# Superexchange as a rigorous lower bound: 7 electrons in 6 orbitals of the methylthiyl radical with its C–H3, C–H4 and C–H5 bonds stretched to 1.75 Å

The methylthiyl radical (CH₃S, SMILES C[S]), with its C–H3, C–H4 and C–H5 bonds stretched from 1.09 to 1.75 Å. We keep 7 electrons in 6 atom-centred combinations of ROHF/cc-pVDZ orbitals of the doublet, and freeze the other 18. They are 1 = s(S), 2 = sp(C→H4), 3 = s(H4), 4 = sp(C→H5), 5 = s(H5), 6 = p(S). Only the Coulomb integrals (pp|qq) and the larger exchange integrals (pq|pq) are kept, and the mean field of the others is included in h.

H = Σ h_pq E_pq + ½ Σ (pq|rs) (E_pq E_rs − δ_qr E_ps), where E_pq = a†_p↑ a_q↑ + a†_p↓ a_q↓. It is defined by these rounded integrals, in units of 10 millihartree, with h_pq = h_qp and (pq|rs) = (qp|rs) = (rs|pq). Any others are zero.
h11 = −256, h22 = −241, h33 = −181, h44 = −238, h55 = −180, h66 = −215, h12 = 2, h13 = −2, h14 = 3, h15 = −1, h23 = −15, h24 = −8, h25 = −2, h26 = −7, h34 = −1, h35 = −1, h45 = −15, h46 = −1
(11|11) = 56, (11|22) = 23, (11|33) = 17, (11|44) = 23, (11|55) = 17, (11|66) = 46, (22|22) = 69, (22|33) = 36, (22|44) = 54, (22|55) = 27, (22|66) = 25, (33|33) = 67, (33|44) = 27, (33|55) = 18, (33|66) = 18, (44|44) = 68, (44|55) = 35, (44|66) = 25, (55|55) = 67, (55|66) = 18, (66|66) = 46
(16|16) = 9, (24|24) = 5

Proved bounds are rounded outwards, and the gaps between them come from the printed numbers. Means, estimates and other approximate numbers below are rounded one at a time, so a list of them can miss its exact total in the last digit, and one that shows as zero may just be small. The bounds and gains that are used to compare choices come from unrounded coefficients, so a proof with rounded ones can differ from them. Choices that are combined are tuned again together, so their gains do not simply add.

The aim is to bound the lowest energy E of 7 electrons from below, starting from the limit of weak hopping. Write n_p = E_pp, T_pq = E_pq + E_qp and S_p for the spin in orbital p, with numbers in place of subscripts, as in T12.

## Charges, spins and hops

An exchange integral K = (pq|pq) contributes −2K S_p·S_q − ½ K n_p n_q, and also moves a pair between the occupations (n_p, n_q) = (2, 0) and (0, 2) with the amplitude K. Adding K to the energy of each of those two makes that pair hopping a square. Dropping these squares leaves
H ≥ D + 2 T12 − 2 T13 + 3 T14 − T15 − 15 T23 − 8 T24 − 2 T25 − 7 T26 − T34 − T35 − 15 T45 − T46 − 18 S1·S6 − 10 S2·S4,
where D depends only on the occupations. It is Σ h_pp n_p, plus (pp|pp) for each doubly occupied orbital, plus ((pp|qq) − ½ K) n_p n_q for each p < q, less K where they hold (2, 0) or (0, 2).

Writing the occupations of orbitals 1 to 6 in a row, D is lowest for 211111, where it is −987.5. If the hops t T_pq between two singly occupied orbitals lead to occupations that are higher by Δ and Δ′, second-order perturbation theory lowers their singlet by J ≈ 2t²/Δ + 2t²/Δ′. That is Anderson's superexchange, which is an estimate and not a bound.

| hop | t | rise in D | estimated J |
| --- | --- | --- | --- |
| T12 | 2 | 69 (to 121111) | none |
| T13 | −2 | 80.5 (to 112111) | none |
| T14 | 3 | 70 (to 111211) | none |
| T15 | −1 | 80.5 (to 111121) | none |
| T23 | −15 | 25.5 (to 220111), 38.5 (to 202111) | 29.34 |
| T24 | −8 | 10.5 (to 221011), 13.5 (to 201211) | 21.67 |
| T25 | −2 | 34.5 (to 221101), 47.5 (to 201121) | 0.40 |
| T26 | −7 | 25.5 (to 221110), 30.5 (to 201112) | 7.06 |
| T34 | −1 | 45.5 (to 212011), 35.5 (to 210211) | 0.10 |
| T35 | −1 | 49 (to 212101), 49 (to 210121) | 0.08 |
| T45 | −15 | 27.5 (to 211201), 37.5 (to 211021) | 28.36 |
| T46 | −1 | 26.5 (to 211210), 28.5 (to 211012) | 0.15 |

## A trial state

H is small enough to diagonalize numerically, so we use the ground state to choose the total spin and up to six ways to pair the spins. Start from a spin state Φ with the occupations 211111, creating the electrons in the order of their orbitals. A bracket [pq] means that the spins of p and q are ↑↓ − ↓↑, and any other lone spin is up. Then mix in the hops, with amplitudes that are tuned between 0 and twice the estimate −t/Δ, and rounded:
Φ = 10[23][45] + [26][45] − [24][35]
X = −0.04 E21 + 0.03 E31 − 0.05 E41 + 0.02 E51 + 0.41 E23 + 0.32 E32 + 0.19 E24 + 0.14 E42 + 0.12 E25 + 0.16 E26 + 0.21 E62 + 0.06 E43 + 0.01 E35 + 0.38 E45 + 0.33 E54 + 0.04 E46 + 0.01 E64
ψ = (1 + X + X²/2) Φ
Summing exactly over its determinants gives, for the main couplings and hops,
⟨S2·S3⟩ ≈ −0.55, ⟨S2·S4⟩ ≈ 0.02, ⟨S2·S6⟩ ≈ −0.06, ⟨S4·S5⟩ ≈ −0.58
⟨T23⟩ ≈ 1.56, ⟨T24⟩ ≈ 0.26, ⟨T26⟩ ≈ 0.30, ⟨T45⟩ ≈ 1.58
The hops contribute −51.82 to its energy and the rest of H −973.23, both rounded up, so E ≤ −1025.05.

## Completing the square on each hop

When orbitals p and q hold two electrons, T_pq connects only their singlet |s⟩ to |20⟩ and |02⟩, each with the amplitude √2. For any α, α′ > 0 take the vectors x = α|20⟩ + √2 t|s⟩ and y = α′|02⟩ + √2 t|s⟩. The nonnegative operator xx†/α + yy†/α′ is then that part of t T_pq, plus α|20⟩⟨20| + α′|02⟩⟨02| + J|s⟩⟨s|. When they hold one or three electrons, T_pq has the eigenvalues ±1, so t T_pq + |t| ≥ 0. Altogether,
t T_pq ≥ −F(n_p, n_q) − J |s⟩⟨s|, with J = 2t²/α + 2t²/α′,
where F(2, 0) = α, F(0, 2) = α′, F = |t| when n_p + n_q is odd, and F = 0 otherwise. On singly occupied orbitals |s⟩⟨s| = ¼ − S_p·S_q.

A larger α gives a smaller J, but it is taken from the energy of the ionic occupations, which mustn't sink below the rest. So α can be about Δ, less |t| for each other hop that the transfer leaves with an odd number of electrons, plus the spin energy that the transfer destroys. Occupations with two transfers limit the sum of two α, and at a fixed sum, Σ t²/α is least with each α in proportion to |t|. These values were tuned numerically, and each J is rounded up. To allow for rounding, the tuning for a proof keeps 1.5 millihartree to spare on all the occupations but those of Φ.

| hop | Σ of the sizes of the other hops at its ends | α | α′ | J |
| --- | --- | --- | --- | --- |
| T12 | 38 | 1 | 72 | 8.12 |
| T13 | 23 | 0.97 | 37 | 8.47 |
| T14 | 30 | 1.4 | 55 | 13.19 |
| T15 | 25 | 0.53 | 36 | 3.83 |
| T23 | 23 | 38 | 39 | 23.39 |
| T24 | 46 | 11 | 12 | 22.31 |
| T25 | 49 | 22 | 35 | 0.6 |
| T26 | 28 | 30 | 22 | 7.73 |
| T34 | 45 | 17 | 16 | 0.25 |
| T35 | 36 | 2.6 | 2.6 | 1.54 |
| T45 | 17 | 39 | 37 | 23.71 |
| T46 | 34 | 17 | 7.4 | 0.39 |

A hop that has an odd number of electrons in 211111 itself would lose a whole |t| there. But its two values of F need only have a product of at least t², so move most of the cost to the other side:
T12: F(1, 2) = 23 and F(2, 1) = 0.18
T13: F(1, 2) = 8.4 and F(2, 1) = 0.48
T14: F(1, 2) = 12 and F(2, 1) = 0.75
T15: F(1, 2) = 11 and F(2, 1) = 0.1

Now H is at least D − Σ F plus spin terms. These are −J/4 for each hop whose orbitals are both singly occupied, and the Heisenberg model
8.12 S1·S2 + 8.47 S1·S3 + 13.19 S1·S4 + 3.83 S1·S5 − 18 S1·S6 + 23.39 S2·S3 + 12.31 S2·S4 + 0.6 S2·S5 + 7.73 S2·S6 + 0.25 S3·S4 + 1.54 S3·S5 + 23.71 S4·S5 + 0.39 S4·S6

## Bounding the spins

In 211111 only orbitals 2, 3, 4, 5 and 6 have spins, so concentrate on the couplings among those, and bound each of the others by itself. Each S_p·S_q lies between −¾ and ¼, which gives about −52.44. But a spin can't satisfy all its couplings at once, so split the model into clusters and bound each whole. Three spins with the couplings a, b and c have their lowest doublet at −(a + b + c)/4 − ½ √(a² + b² + c² − ab − bc − ca), because adding (a + b + c)/4 leaves an operator whose square is constant on doublets. The formula for three spins also gives the lowest singlet of four spins, with a, b, c = J12 + J34, J13 + J24, J14 + J23 in terms of their couplings. Every level of four spins that isn't a singlet appears among the four states with one spin down.

The α were tuned for the clusters 2346 and 2456, which came from an earlier search like the one below, but with the estimated J. Now search again with the tuned J, among the five connected sets of four spins.

| cluster of spins | its couplings, bounded separately | their mean in ψ | their lowest eigenvalue |
| --- | --- | --- | --- |
| 2345 | −46.35 | −26.34 | −36.11 |
| 2346 | −33.05 | −13.16 | −19.91 |
| 2356 | −24.95 | −13.41 | −18.28 |
| 2456 | −33.56 | −13.89 | −24.51 |
| 3456 | −19.42 | −13.65 | −17.81 |

The cluster 2346 gains the most. The table has at most the nine best, and only those are tried below. Clusters that overlap must share the couplings that they have in common, and the best shares are found numerically.
A further cluster would now gain: 2345, 2.54; 2356, 1.22; 2456, 1.67; 3456, 2.08. Add 2345.
A further cluster would now gain: 2356, 0.00; 2456, 0.10; 3456, 0.08. That is too little, so stop there.

- 23.49 S2·S3 + 11.31 S2·S4 + 7.73 S2·S6 + 8.45 S3·S4 + 0.39 S4·S6 has a, b, c = 23.88, 11.31, 16.18, so the lowest singlet is near −18.33, the lowest state with one spin down near −18.33 and the state with all spins up near 12.84. It is at least −18.34.
- −0.1 S2·S3 + S2·S4 + 0.6 S2·S5 − 8.2 S3·S4 + 1.54 S3·S5 + 23.71 S4·S5 has a, b, c = 23.61, 2.54, −7.6, so the lowest singlet is near −18.43, the lowest state with one spin down near −18.43 and the state with all spins up near 4.64. It is at least −18.43.

These add up to −36.77, and the lowest eigenvalue of their sum is about −36.65 (computed). With −J/4 for each hop between lone spins, summed and rounded down, the spin terms in 211111 are at least −36.77 − 19.98 = −56.75.

## Checking the occupations

An empty or doubly occupied orbital has no spin, so it drops out of its clusters, and what is left of each is bounded in the same way, rounding down. What remains is a classical problem: to find the lowest total among the 126 ways to occupy the orbitals. The closest contenders are these.

| occupations | D − D(211111) | Σ F | spin terms, at least | total |
| --- | --- | --- | --- | --- |
| 211111 | 0 | 1.51 | −56.75 | −58.26 |
| 221110 | 25.5 | 57.33 | −31.15 | −62.98 |
| 220111 | 25.5 | 58.82 | −24.12 | −57.44 |
| 111112 | 37 | 8 | −87.75 | −58.75 |

The other 122 have totals of at least −56.63. Hence E ≥ −987.5 − 62.98 = −1050.48.

The lower bound is at most 25.43 below the upper bound. Evaluating each nonnegative part in ψ shows where that slack lies.

| part | slack |
| --- | --- |
| the squares for T23 | 2.56 |
| the squares for T24 | 3.79 |
| the squares for T26 | 1.85 |
| the squares for T45 | 2.79 |
| the squares for the weaker hops | 4.90 |
| the squares for pair hopping | 0.34 |
| the bounds on the spin terms | 1.32 |
| occupations whose total isn't the lowest | 7.86 |
| rounding of the total and of the rows above | 0.02 |

## Letting α depend on the other orbitals

A transfer can cost much less once other electrons have moved, and a single α has to respect the cheapest case. Keep to six hops between lone spins, taking the strongest first. The least rise in D for each of these, first from 211111 and then from any occupations with one electron at each of its ends, is: T23, 25.5 and 3; T24, 10.5 and −6.5; T25, 34.5 and 20; T26, 25.5 and −65; T34, 35.5 and 20; T45, 27.5 and 5.

The other orbitals' occupations commute with T_pq, so its squares may depend on them. When they differ from those in 211111, use other values β and β′ in place of α and α′. The singlet then costs 2t²/β + 2t²/β′, and any excess over J, rounded up, becomes F(1, 1).

With everything optimized again and nothing rounded, and the shares fitted to all the occupations and not just to 211111, the bound would be about −1044.87 without any β. From there, using β for one hop would gain (computed, not proved): T23, 2.51; T24, 2.26; T25, 0.01; T26, 0.69; T34, 0.01; T45, 2.89. Doing it for all of these would gain 4.13. A hop can help with others though not alone, so start from all of them, and leave out each in turn, smallest gain first, if nine tenths of that total remains. Do it for T24 and T45.

| hop | α | α′ | J | β, β′ and F(1, 1) |
| --- | --- | --- | --- | --- |
| T12 | 2.4 | 67 | 3.46 | none |
| T13 | 1.6 | 34 | 5.24 | none |
| T14 | 3 | 51 | 6.36 | none |
| T15 | 0.95 | 33 | 2.17 | none |
| T23 | 31 | 43 | 24.99 | none |
| T24 | 17 | 20 | 13.93 | 11, 9.4, 11.33 |
| T25 | 27 | 25 | 0.62 | none |
| T26 | 24 | 24 | 8.17 | none |
| T34 | 12 | 19 | 0.28 | none |
| T35 | 1.6 | 2.3 | 2.12 | none |
| T45 | 39 | 47 | 21.12 | 32, 38, 4.79 |
| T46 | 21 | 10 | 0.3 | none |

T12: F(1, 2) = 23 and F(2, 1) = 0.18
T13: F(1, 2) = 8.3 and F(2, 1) = 0.49
T14: F(1, 2) = 12 and F(2, 1) = 0.75
T15: F(1, 2) = 11 and F(2, 1) = 0.1

The clusters become
- 24.89 S2·S3 + 3.93 S2·S4 + 8.17 S2·S6 + 1.98 S3·S4 + 0.3 S4·S6 has a, b, c = 25.19, 3.93, 10.15, so the lowest singlet is near −19.28, the lowest state with one spin down near −19.29 and the state with all spins up near 9.82. It is at least −19.29.
- 0.1 S2·S3 + 0.62 S2·S5 − 1.7 S3·S4 + 2.12 S3·S5 + 21.12 S4·S5 has a, b, c = 21.22, 2.12, −1.08, so the lowest singlet is near −16.01, the lowest state with one spin down near −15.96 and the state with all spins up near 5.57. It is at least −16.01.

With −J/4 for each hop between lone spins, summed and rounded down, the spin terms in 211111 are at least −35.3 − 17.89 = −53.19.

| occupations | D − D(211111) | Σ F | spin terms, at least | total |
| --- | --- | --- | --- | --- |
| 211111 | 0 | 1.52 | −53.19 | −54.71 |
| 221011 | 10.5 | 61.59 | −2.12 | −53.21 |
| 221110 | 25.5 | 56.13 | −23.35 | −53.98 |
| 220111 | 25.5 | 57.24 | −21.43 | −53.17 |
| 211210 | 26.5 | 52.77 | −27.23 | −53.5 |
| 211201 | 27.5 | 53.62 | −27.63 | −53.75 |
| 111112 | 37 | 24.12 | −67.72 | −54.84 |
| 211021 | 37.5 | 63.67 | −27.63 | −53.8 |
| 202111 | 38.5 | 70.04 | −21.43 | −52.97 |
| 221020 | 40.5 | 93.49 | 0 | −52.99 |

The other 116 have totals of at least −52.61. Hence E ≥ −987.5 − 54.84 = −1042.34.

The lower bound is at most 17.29 below the upper bound. Evaluating each nonnegative part in ψ shows where that slack lies.

| part | slack |
| --- | --- |
| the squares for T23 | 3.16 |
| the squares for T24 | 2.75 |
| the squares for T26 | 1.95 |
| the squares for T45 | 1.84 |
| the squares for the weaker hops | 5.42 |
| the squares for pair hopping | 0.34 |
| the bounds on the spin terms | 0.51 |
| occupations whose total isn't the lowest | 1.32 |

## Result

So −1042.34 ≤ E ≤ −1025.05 is proved for this Hamiltonian. The window is 17.29 wide (about 173 millihartree). Diagonalizing in floating point gives E ≈ −1027.02, which isn't part of the proof.